A Coulomb centre in an anisotropic trap

(a) A particle in three dimensions has H = p₁² + (4/9)p₂² + (9/4)p₃² − 4/r + x²/4 + 4z², with ħ = 1 and momenta p₁, p₂, p₃ along x, y, z. Enclose its lowest energy E₀.
(b) As in (a), with H = p₁² + (4/9)p₂² + 4p₃² − 4/r + x²/4 + 4z².

Bounds are rounded outwards (lower ones down, upper ones up). Gaps and percentages come from the rounded numbers as printed.

(a) Split the coefficient of pᵢ² as sᵢ² + tᵢ². Expanding Σ‖(sᵢ∂ᵢ + κxᵢ/r)ψ‖² ≥ 0 gives Σsᵢ²pᵢ² ≥ (κ/r)Σsᵢ(1 − xᵢ²/r²) − κ², and the last sum is at least that of the two smallest sᵢ, so κ can be set to cancel the Coulomb term. The rest of each kinetic term goes to the trap, as t²p² + w²x² ≥ tw.

All of the kinetic energy: s = (1, 2/3, 3/2) needs κ = 4/(2/3 + 1) = 12/5, so E₀ ≥ −144/25 = −5.76.

One share for all axes: s = (24/25, 16/25, 36/25) leaves t = (7/25, 14/75, 21/50), and needs κ = 4/(16/25 + 24/25) = 5/2, so E₀ ≥ −25/4 + 7/50 + 21/25 = −527/100 = −5.27.

A share for each axis: s = (12/13, 2/3, 9/10) leaves t = (5/13, 0, 6/5), and needs κ = 4/(2/3 + 9/10) = 120/47, so E₀ ≥ −14400/2209 + 5/26 + 12/5 > −3.93.

A radial state sees the averages over the axes, (133/108)(−∇² + V) with V = 153r²/133 − 432/(133r); call the bracket's lowest level ε. The state ψ = e^(−ar) has ⟨rⁿ⁺¹⟩/⟨rⁿ⟩ = (n + 3)/(2a), and kinetic energy a². So ⟨−∇² + V⟩ = a² + 459/(133a²) − 432a/133, which has a minimum near a = 2.03, and a = 2 gives ε ≤ 4 + 459/532 − 864/133 = −869/532 < −1.63. Hence, from the unrounded value, E₀ ≤ (133/108)ε ≤ −869/432 < −2.01.

So −3.93 ≤ E₀ ≤ −2.01, a gap of 35% of the kinetic energy (5.44). Numerically (uncertified) E₀ ≈ −2.481. On the same scale the lower bounds −5.76, −5.27 and −3.93 miss it by 60%, 51% and 27%, and the upper by 8.7%.

(b) All of the kinetic energy: s = (1, 2/3, 2) needs κ = 4/(2/3 + 1) = 12/5, so E₀ ≥ −144/25 = −5.76.

One share for all axes: s = (24/25, 16/25, 48/25) leaves t = (7/25, 14/75, 14/25), and needs κ = 4/(16/25 + 24/25) = 5/2, so E₀ ≥ −25/4 + 7/50 + 28/25 = −499/100 = −4.99.

A share for each axis: s = (1, 2/3, 6/5) leaves t = (0, 0, 8/5), and needs κ = 4/(2/3 + 1) = 12/5, so E₀ ≥ −144/25 + 16/5 = −64/25 = −2.56.

A radial state sees the averages over the axes, (49/27)(−∇² + V) with V = 153r²/196 − 108/(49r); call the bracket's lowest level ε. Take ψ = (1 + 3r/2)φ with φ = e^(−9r/4), so that ψ′/φ = −27r/8 − 3/4. Averaging over the normalized φ², ⟨rⁿ⁺¹⟩/⟨rⁿ⟩ = 2(n + 3)/9, so ⟨1/r⟩ = 9/4, ⟨r⟩ = 2/3, ⟨r²⟩ = 16/27, ⟨r³⟩ = 160/243 and ⟨r⁴⟩ = 640/729. Then
  norm = ⟨9r²/4 + 3r + 1⟩ = 4/3 + 2 + 1 = 13/3
  kinetic = ⟨729r²/64 + 81r/16 + 9/16⟩ = 27/4 + 27/8 + 9/16 = 171/16
  potential = ⟨1377r⁴/784 + 459r³/196 + 153r²/196 − 243r/49 − 324/49 − 108/(49r)⟩ = 680/441 + 680/441 + 68/147 − 162/49 − 324/49 − 243/49 = −4997/441
and ε ≤ (171/16 − 4997/441)/(13/3) = −4541/30576 < −0.14. Hence, from the unrounded value, E₀ ≤ (49/27)ε ≤ −4541/16848 < −0.26.

So −2.56 ≤ E₀ ≤ −0.26, a gap of 43% of the kinetic energy (5.31). Numerically (uncertified) E₀ ≈ −0.860. On the same scale the lower bounds −5.76, −4.99 and −2.56 miss it by 92%, 78% and 32%, and the upper by 11%.